Cutting a 12-site piece of the triangular lattice into fragments: lower bounds in the Hubbard model

The sites, with one orbital each, lie on a triangular grid:

   1
 2   3   4   5   6
   7   8       9
10  11  12

The 19 nearest-neighbour bonds are 1–2–3–4–5–6, 7–8, 10–11–12, 1–3, 2–7, 3–7, 3–8, 4–8, 5–9, 6–9, 7–10, 7–11, 8–11 and 8–12. The Hamiltonian is H = −t Σ hᵢⱼ + U Σ nᵢ↑nᵢ↓, where hᵢⱼ = Σσ (c†ᵢσ cⱼσ + h.c.) hops along a bond. Here t = −1 and U = 6, so energies are in units of |t|.

We bound E₀, the lowest energy of this finite lattice model with eight electrons, using interacting pieces of at most six sites.

Bounds are rounded outwards (lower ones down, upper ones up, after a tiny safety margin that can shift even round values), unless marked “about”. Gaps and percentages come from the printed numbers.

From above, the best determinant found, which breaks spin symmetry with |n↑ − n↓| up to 0.84, gives −9.103 and a Lanczos vector of spin 1 over 245,025 determinants gives E₀ ≤ −9.946, with a hopping energy of −11.2. For a lower bound, put xᵢ = nᵢ − 1 and qᵢ = xᵢ²/2. Since Σxᵢ = −4, the on-site terms equal 6Σqᵢ − 12, and any multiple μ(Σxᵢ + 4) can be subtracted. If H is cut into pieces, E₀ is at least the sum of their lowest eigenvalues, each taken over all electron numbers N and spins S (Anderson's bound).

Start with the bonds. Each term is shared equally among those of the 19 pieces that contain it. Here μ = −3.6, which leaves a constant of 2.4. Like pieces share a row.

piece | how many | N, S | energy ≥
h₁₂ + 3q₁ + 2q₂ + 1.8x₁ + 1.2x₂ | 3 | 1, 1/2 | −1.252
h₁₃ + 3q₁ + 1.2q₃ + 1.8x₁ + 0.72x₃ | 3 | 2, 0 | −1.306
h₂₃ + 2q₂ + 1.2q₃ + 1.2x₂ + 0.72x₃ | 4 | 2, 0 | −1.379
h₃₇ + 1.2(q₃ + q₇) + 0.72(x₃ + x₇) | 3 | 2, 0 | −1.489
h₄₅ + 2(q₄ + q₅) + 1.2(x₄ + x₅) | 1 | 2, 0 | −1.237
h₆₉ + 3(q₆ + q₉) + 1.8(x₆ + x₉) | 1 | 1, 1/2 | −1.301
h₇,₁₁ + 1.2q₇ + 1.5q₁₁ + 0.72x₇ + 0.9x₁₁ | 2 | 2, 0 | −1.440
h₁₀,₁₁ + 3q₁₀ + 1.5q₁₁ + 1.8x₁₀ + 0.9x₁₁ | 2 | 2, 0 | −1.232

So E₀ ≥ 2.4 − 3×1.252 − 3×1.306 − 4×1.379 − 3×1.489 − 1.237 − 1.301 − 2×1.440 − 2×1.232 = −23.139. The pieces' ground states disagree: ⟨q₁⟩ is 0.160 in {1, 3} but 0.262 in {1, 2} (the symmetry-averaged trial state has 0.198). Moving a little of a term to the piece where it contributes the higher energy raises the sum.

The next table tunes the shares, then adds a free-electron piece that spans the whole graph (its minimum is −Σ|one-electron levels|), and then lets overlapping pieces trade terms Sᵢ·Sⱼ, xᵢxⱼ and longer hops that cancel in the sum. Each entry has its own tuned μ. A piece that lies inside a larger one is dropped.

pieces | how many | sites in each | equal | tuned | free piece | trades | gap/hopping energy | seconds
bonds | 19 | 2 | −22.83 | −22.09 | −12.92 | −12.92 | 27% | 2.4
stars (a site and its neighbours) | 6 | 4–6 | −11.70 | −10.84 | −10.84 | −10.65 | 6.3% | 13
connected triples | 34 | 3 | −18.12 | −12.96 | −12.59 | −11.99 | 18% | 10
connected sets of four | 60 | 4 | −16.06 | −11.64 | −11.63 | −11.11 | 10% | 110

For the stars, the three steps remove 49%, 0% and 11% of the equal shares' gap. Without the free piece, the tuned bonds do worse than simply dropping U, which gives about −13.85.

Here is a whole certificate on the stars, with the shares from the column “tuned” rounded. Here μ = −3.08, which leaves a constant of 0.32. A piece's slack is its mean in the trial state less its bound.

piece | copies | N, S | energy ≥ | slack
h₁₂ + h₁₃ + 0.97h₂₃ + 0.91h₂₇ + 0.69h₃₄ + 0.84h₃₇ + 0.6h₃₈ + 0.4h₄₈ + 0.47h₇₈ + 6q₁ + 5.69q₂ + 5.72q₃ + 1.46q₄ + 3.26q₇ + 1.23q₈ + 3.08x₁ + 2.92x₂ + 2.79x₃ + 0.51x₄ + 1.63x₇ + 0.65x₈ | 1 | 4, 1 | −3.692 | 0.359
0.03(h₂₃ + h₈,₁₁) + 0.09h₂₇ + 0.07(h₃₇ + h₇₈) + 0.02h₃₈ + 0.22h₇,₁₀ + 0.14h₇,₁₁ + 0.13h₁₀,₁₁ + 0.31q₂ + 0.03q₃ + 1.04q₇ + 0.13q₈ + 1.26q₁₀ + 0.16q₁₁ + 0.16x₂ + 0.04x₃ + 0.53x₇ + 0.07x₈ + 0.68x₁₀ + 0.15x₁₁ | 1 | 4, 1 | −0.495 | 0.046
0.01q₄ | 1 | 1, 1/2 | −0.001 | 0.003
0.31h₃₄ + 0.09h₃₇ + 0.38h₃₈ + 0.6h₄₈ + 0.21(h₇₈ + h₁₁,₁₂) + 0.1h₇,₁₁ + 0.32h₈,₁₁ + 0.44h₈,₁₂ + 0.25q₃ + 1.74q₄ + 0.35q₇ + 3.6q₈ + 0.2q₁₁ + 2.01q₁₂ + 0.25x₃ + 0.78x₄ + 0.18x₇ + 1.81x₈ + 0.2x₁₁ + 1.08x₁₂ | 1 | 5, 1/2 | −1.538 | 0.221
h₄₅ + h₅₆ + h₅₉ + h₆₉ + 2.79q₄ + 6(q₅ + q₆ + q₉) + 1.79x₄ + 3.08(x₅ + x₆ + x₉) | 1 | 2, 1 | −2.885 | 0.086
0.25h₇₈ + 0.78h₇,₁₀ + 0.76h₇,₁₁ + 0.65h₈,₁₁ + 0.56h₈,₁₂ + 0.87h₁₀,₁₁ + 0.79h₁₁,₁₂ + 1.35q₇ + 1.04q₈ + 4.74q₁₀ + 5.64q₁₁ + 3.99q₁₂ + 0.74x₇ + 0.55x₈ + 2.4x₁₀ + 2.73x₁₁ + 2x₁₂ | 1 | 3, 1/2 | −2.562 | 0.192

So E₀ ≥ 0.32 − 3.692 − 0.495 − 0.001 − 1.538 − 2.885 − 2.562 = −10.853. The slacks add up to 0.907, which is this certificate's gap, and 40% of that lies in the piece on {1, 2, 3, 4, 7, 8}. The best entry in the table of all the cuts gives −10.65 ≤ E₀ ≤ −9.946.